The transverse-field Ising model on a pair of 4-rings joined through a linking site, at Γ = 4

With Pauli matrices on 9 sites, H = C − Γ Σ Xᵢ and C = Σ J ZᵢZⱼ over 10 bonds:
J = 1 on 1–2, 1–4, 1–9, 2–3, 3–4, 5–6, 5–8, 5–9, 6–7, 7–8
Bound the lowest energy E₀.

Bounds are rounded outwards (lower ones down, upper ones up), and the values g(b) are rounded down before they are summed. Errors come from the printed bounds.

C is least, −10, in 2 configurations, such as {1,3,5,7} down. So −10 − 9×4 = −46 ≤ E₀ ≤ −36, the energy with every X = 1. Give each site half of its bonds' energy, of size at most ½Σ|J|. Xᵢ anticommutes with that, so E₀ ≥ −7×√(4² + 1²) − 2×√(4² + 1.5²) ≥ −37.406.

No off-diagonal element is positive, so E₀ ≥ min Hψ/ψ over configurations, for any ψ > 0 (Barta). Take ψ = r^(C/2) with r = 0.884. If flipping site i raises C by 2bᵢ, then Hψ/ψ = Σ g(bᵢ) with g(b) = −b/2 − 4×0.884ᵇ, which is at least −4.264 at b = 3, −4.126 at 2, −4.036 at 1, −4 at 0, −4.025 at −1, −4.119 at −2, −4.291 at −3. The worst configuration at each value of C:
C | configurations | down spins of the worst | Hψ/ψ
−10 | 2 | {1,3,5,7} | 2g(3) + 7g(2) ≥ −37.41
−8 | 4 | {2,4,5,7} | g(3) + 6g(2) + g(1) + g(0) ≥ −37.056
−6 | 26 | {1,3,5} | 2g(3) + 4g(2) + 2g(0) + g(−2) ≥ −37.151
−4 | 48 | {1,3,7} | g(3) + 4g(2) + 3g(0) + g(−3) ≥ −37.059
−2 | 100 | {1…5,7} | g(3) + 4g(2) + g(−1) + 3g(−2) ≥ −37.15
0 | 152 | {1,3} | g(3) + 3g(2) + g(0) + 3g(−2) + g(−3) ≥ −37.29
2 | 100 | {2,4} | 3g(2) + g(1) + 4g(−2) + g(−3) ≥ −37.181
4 | 48 | {1} | g(3) + 3g(0) + 4g(−2) + g(−3) ≥ −37.031
6 | 26 | {3} | g(2) + 2g(0) + 4g(−2) + 2g(−3) ≥ −37.184
8 | 4 | {1,2,3,4} | g(0) + g(−1) + 6g(−2) + g(−3) ≥ −37.03
10 | 2 | {} | 7g(−2) + 2g(−3) ≥ −37.415
So Barta's bound is E₀ ≥ −37.415.

The eigenvector certifies −36.63868 ≤ E₀ ≤ −36.63867. It has mean X ≈ 0.98, and weight ≈ 0.014 on the 2 minima of C. Optimized Barta and Rayleigh bounds, with sizes counted after symmetry, and errors from that upper end relative to the 0.63867 that it gains below −36:
  log ψ ∝ C (1 parameter): −37.409 (121%) and −36.6335 (0.81%)
  a weight per bond (3 parameters): −37.396 (119%) and −36.6335 (0.81%)
  + ZᵢZⱼ at distance 2 (7 parameters): −36.702 (9.9%) and −36.63862 (<0.01%)
  + all ZᵢZⱼ (13 parameters): −36.658 (3.0%) and −36.63867 (<0.01%)
  + any function of each bᵢ (14 parameters): −36.6467 (1.3%) and −36.63867 (<0.01%)
Minimizing ⟨H⟩ subject only to ⟨O†O⟩ ≥ 0 needs no enumeration. It gives −36.6458 (1.1%; 43 moments) with O spanned by 1 and single Paulis, −36.6458 (1.1%; 67 moments) with bond ZZ too and −36.63870 (<0.01%; 271 moments, 0.2 s) with all bond strings.

The two simple lower bounds at other fields, each retuned:
Γ | anticommutation ≥ | r | Barta ≥ | E₀ ≤
0.25 | −10.26 | 0.39 | −10.30 | −10.13
1 | −13.51 | 0.654 | −13.56 | −12.23
3 | −28.85 | 0.85 | −28.86 | −27.86
10 | −90.58 | 0.9513 | −90.59 | −90.25